Ising model on the stretched triangular lattice, with J₁, J₂, Y and h

The infinite stretched triangular lattice consists of the integer points (x, y) with x + y even, with metric R² = x² + 5y². Each site has a spin σ = ±1, and H = Σ J σᵢσⱼ + Σ Y σᵢσⱼσₖσₗ − Σ h σᵢ, counting each pair once, with couplings labelled by symmetry class. Y acts on every image of the parallelogram (0,0), (2,0), (−1,1), (1,1) (2 per site).

class | R² | example | pairs per site
1 | 4 | (0,0) to (2,0) | 1
2 | 6 | (0,0) to (1,1) | 2

Bound the ground-state energy per site, E₀, for (J₁, J₂, Y, h) = (5, 4, 1, 1), (4, −4, 1, 1) and (3, 1, 1, 9).

With spatial averages M = ⟨σ⟩, C = ⟨σᵢσⱼ⟩ and U = ⟨σᵢσⱼσₖσₗ⟩, the energy per site is E = J₁C₁ + 2J₂C₂ + 2YU − hM. An inequality that holds in every state of a small cluster can be averaged over all the cluster's symmetry images. That makes it a linear constraint on these moments in any configuration, periodic or not. Below, a, b, c, … are the values on a cluster's sites, in order, and brackets give the classes of their pairs. Each step adds a constraint that the last optimum violates, and minimizes E again. The steps were picked from a wider search, with the final certificate known.

For (5, 4, 1, 1), E = −M + 5C₁ + 8C₂ + 2U. Term by term, E ≥ −16 at the moments (M, C₁, C₂, U) = (1, −1, −1, −1).
On the pair a (0,0), b (2,0) [in class 1], L₁ = ⟨(1−a)(1−b)⟩ = 1 − 2M + C₁ ≥ 0. It was −2 at the last optimum; now linear programming gives E ≥ −15 at (0, −1, −1, −1).
On the triangle a (0,0), b (2,0), c (1,1) [ab in class 1; ac, bc in 2], ⟨(a+b+c)²⟩ = 3 + 2C₁ + 4C₂ ≥ 1, as the sum is odd, so L₂ = 1 + C₁ + 2C₂ ≥ 0. It was −2; now E ≥ −7 at (0, −1, 0, −1).
On the parallelogram a (0,0), b (2,0), c (−1,1), d (1,1), add these lines, whose means follow the arrows:
  ab + cd → 2C₁
  abcd → U
Over 2⁴ states the least sum is −1, so L₃ = 1 + 2C₁ + U ≥ 0. It was −2; now E ≥ −13/2 at (1/2, 0, −1/2, −1).
On (0,0), (1,1) [in class 2], L₄ = ⟨(1−a)(1−b)⟩ = 1 − 2M + C₂ ≥ 0. It was −1/2; now E ≥ −25/4 at (1/4, 0, −1/2, −1).
On the sites of L₃, add:
  ac + bd → 2C₂
  abcd → U
Over 2⁴ states the least sum is −1, so L₅ = 1 + 2C₂ + U ≥ 0. It was −1; now E ≥ −16/3 at (1/3, −1/3, −1/3, −1/3).
The certificate is E + 16/3 = (1/2)L₁ + (17/6)L₂ + (5/6)L₃ + (7/6)L₅, in which no term is negative. From above, a search of periodic cells suggests σ = −1 only where x ≡ 0 mod 3 (3-site cell). Per cell 2 of 3 and 4 of 6 pairs are antiparallel, which matches the optimum, so E₀ = −16/3.
Relative to the ordering energy (a uniformly random configuration’s energy minus this one’s), 16/3, the gap went 200%, 181%, 31%, 22%, 17%, 0, and dropping one constraint reopens it to 106% (L₂), 31% (L₃) or 17% (L₅). Dropping just L₁ costs nothing. For general couplings the multipliers are h/2 on L₁, (2J₁ + 4J₂ − 8Y − h)/6 on L₂, (2J₁ − 2J₂ + 4Y − h)/6 on L₃ and (2J₂ + 8Y + h − 2J₁)/6 on L₅. Varying h alone, the proof holds for 0 ≤ h ≤ 6.

For (4, −4, 1, 1), E = −M + 4C₁ − 8C₂ + 2U. With L₁ to L₅, E ≥ −21/2 at (1/2, 0, 1, −1).
On the sites of L₂, (a+b−c)² ≥ 1 gives L₆ = 1 + C₁ − 2C₂ ≥ 0. It was −1; now E ≥ −7 at (1, 1, 1, −1).
On the sites of L₃, add:
  −(ac + bd) → −2C₂
  abcd → U
Over 2⁴ states the least sum is −1, so L₇ = 1 − 2C₂ + U ≥ 0. It was −2; now E ≥ −5 at (1/3, −1/3, 1/3, −1/3).
On the sites of L₃, add:
  −(b + c) → −2M
  ab + cd → 2C₁
  −(ac + ad + bd) → −3C₂
  abcd → U
Over 2⁴ states the least sum is −2, so L₈ = 2 − 2M + 2C₁ − 3C₂ + U ≥ 0. It was −2/3; now E ≥ −14/3 at (0, −1/3, 1/3, −1/3).
The certificate is E + 14/3 = (5/12)L₃ + (13/6)L₆ + (13/12)L₇ + (1/2)L₈. Take σ = −1 only where x ≡ 0, 1, 2 mod 6 (6-site cell). Per cell 4 of 6 and 4 of 12 pairs are antiparallel, which matches the optimum, so E₀ = −14/3.
Relative to the ordering energy, 14/3, the gap went 125%, 50%, 7.1%, 0, and dropping one constraint reopens it to 18% (L₃), 93% (L₆), 29% (L₇) or 7.1% (L₈). The simpler choice of σ = −1 only where x ≡ 0, 1 mod 5 (5-site cell) has moments (1/5, −3/5, 1/5, 1/5), so the certificate's nonzero term is L₇ = 4/5, and it lies (13/12)·(4/5) = 13/15 above the lower bound.

For (3, 1, 1, 9), E = −9M + 3C₁ + 2C₂ + 2U. With L₁ to L₈, E ≥ −13/2 at (1/2, 0, 0, −1).
The certificate is E + 13/2 = (5/2)L₁ + (1/4)L₃ + 2L₄ + (7/4)(1 + U). Take σ = −1 only at (0,0), with periods (4,0), (2,2) (4-site cell). Per cell 2 of 4 and 4 of 8 pairs are antiparallel, which matches the optimum, so E₀ = −13/2.
Relative to the ordering energy, 13/2, dropping one constraint reopens the gap to 23% (L₄). Dropping just L₁ or L₃ costs nothing. As C₂ = −L₁ + (1/2)L₃ + L₄ − (1/2)(1 + U), any configuration within ε of E₀ has −(2/5)ε ≤ C₂ ≤ 2ε.

The searches whose results were kept took 0.6 s.